The order of the low levels of CHeH⁷⁺ (isosceles triangle with apex angle 120°, R = 0.8 bohr)

Two electrons move in the continuum around fixed nuclei: He and H are each a distance R from C, at an angle of 120°, where R = 0.8. In atomic units Ĥ = h₁ + h₂ + 1/r₁₂, with h = −∇²/2 − 2/r_He − 6/r_C − 1/r_H. Energies omit the nuclear repulsion, 6/0.8 + 12/0.8 + 2/1.386 ≈ 23.943. The point group is Cs, with He at (0.67, 0, 0), C at (−0.12, −0.09, 0) and H at (−0.60, 0.55, 0). Levels are numbered 1¹A′, 2¹A′, … in each sector. How much of their order can be proved?

Bounds are rounded outwards (lower ones down, upper ones up). Gaps come from the printed numbers.

The states of h below −3.2 are counted by the eigenvalues above 1 of its Birman–Schwinger kernel. Expanding that in 1518 Sturmians, with a bound on the rest, shows that eigenvalue number 15 is at most 0.928, so there are only 14: 10×a′ + 4×a″. Gaussian orbitals |i⟩ approximate those, and 10×a′ + 4×a″ more allow for correlation. Bounds on their residuals prove h ≥ Σ eᵢ|i⟩⟨i| − 3.2(1 − P), where P projects on all 28. These are the main ones used below, with their radius about the centre of charge, their mean inverse distance from each kind of centre (which shows where they sit) and their e:

orbital | √⟨r²⟩ | ⟨1/r_He⟩ | ⟨1/r_C⟩ | ⟨1/r_H⟩ | e
1a′ | 0.323 | 1.27 | 5.99 | 1.25 | −21.774
2a′ | 0.751 | 2.55 | 1.64 | 0.85 | −9.451
3a′ | 0.816 | 0.97 | 1.67 | 1.87 | −8.120
1a″ | 0.804 | 1.09 | 1.66 | 1.02 | −7.567
4a′ | 0.97 | 0.89 | 1.66 | 0.99 | −7.104
5a′ | 1.2 | 1.34 | 1.13 | 0.88 | −4.886

Without repulsion a configuration has its bare energy, the sum of its e. A state with an electron outside P is only known to lie above −21.774 − 3.2 = −24.974, a ceiling on every bound from these orbitals. Bazley's projection restores part of the repulsion: by Cauchy–Schwarz, 1/r₁₂ is at least the operator that is (Q r₁₂ Q)⁻¹ on a set Q of configurations and 0 elsewhere, so that replacement lowers every level. Here Q holds all 784 products, and the true Ĥ in the same space gives upper bounds (15 s). Each gap is relative to the level's distance below the one-electron ion at −21.766.

level | leading configuration (uncertified) | its bare energy | lower | upper | gap
1¹A′ | (1a′)² 99% | −21.774 − 21.774 = −43.548 | −40.232 | −39.935 | 1.6%
1³A′ | 1a′ 2a′ 99% | −21.774 − 9.451 = −31.225 | −29.890 | −29.865 | 0.31%
2¹A′ | 1a′ 2a′ 98% | −21.774 − 9.451 = −31.225 | −29.704 | −29.636 | 0.86%
2³A′ | 1a′ 3a′ 98% | −21.774 − 8.120 = −29.894 | −28.533 | −28.502 | 0.46%
3¹A′ | 1a′ 3a′ 97% | −21.774 − 8.120 = −29.894 | −28.362 | −28.284 | 1.2%
1³A″ | 1a′ 1a″ 98% | −21.774 − 7.567 = −29.341 | −27.943 | −27.915 | 0.46%
1¹A″ | 1a′ 1a″ 97% | −21.774 − 7.567 = −29.341 | −27.791 | −27.729 | 1.0%
3³A′ | 1a′ 4a′ 98% | −21.774 − 7.104 = −28.878 | −27.598 | −27.574 | 0.41%
4¹A′ | 1a′ 4a′ 96% | −21.774 − 7.104 = −28.878 | −27.425 | −27.361 | 1.1%
4³A′ | 1a′ 5a′ 97% | −21.774 − 4.886 = −26.660 | −25.672 | −25.622 | 1.3%
5¹A′ | 1a′ 5a′ 89% | −21.774 − 4.886 = −26.660 | −25.639 | −25.580 | 1.5%

The same calculation puts every other level at −25.491 or above, so exactly 6·1 + 5·3 = 21 states lie lower, counting each level's spin and spatial degeneracy. The proved order is 1¹A′ < 1³A′ < 2¹A′ < 2³A′ < 3¹A′ < 1³A″ < 1¹A″ < 3³A′ < 4¹A′ < {4³A′, 5¹A′}, with overlapping enclosures in braces.

Separate Temple–Lehmann bounds with correlated Gaussians narrow 1¹A′ to [−39.9473467, −39.9472694], 1³A′ to [−29.86866, −29.86721] and 1³A″ to [−27.918994, −27.918220].

Where one configuration makes up at least half of both a triplet and a singlet of the same symmetry, the best of these enclosures test Hund's rule. The means are those of the pure configuration in each spin:

configuration | levels | ⟨r₁₂⟩ | ⟨1/r₁₂⟩ | singlet − triplet | lower level
1a′ 2a′ | 1³A′, 2¹A′ | 0.839, 0.794 | 1.38, 1.65 | [0.16321, 0.23266] | triplet
1a′ 3a′ | 2³A′, 3¹A′ | 0.829, 0.781 | 1.43, 1.70 | [0.140, 0.249] | triplet
1a′ 1a″ | 1³A″, 1¹A″ | 0.813, 0.759 | 1.47, 1.73 | [0.127220, 0.189994] | triplet
1a′ 4a′ | 3³A′, 4¹A′ | 0.891, 0.859 | 1.34, 1.61 | [0.149, 0.237] | triplet
1a′ 5a′ | 4³A′, 5¹A′ | 1.14, 1.13 | 1.06, 1.13 | [−0.017, 0.092] | undecided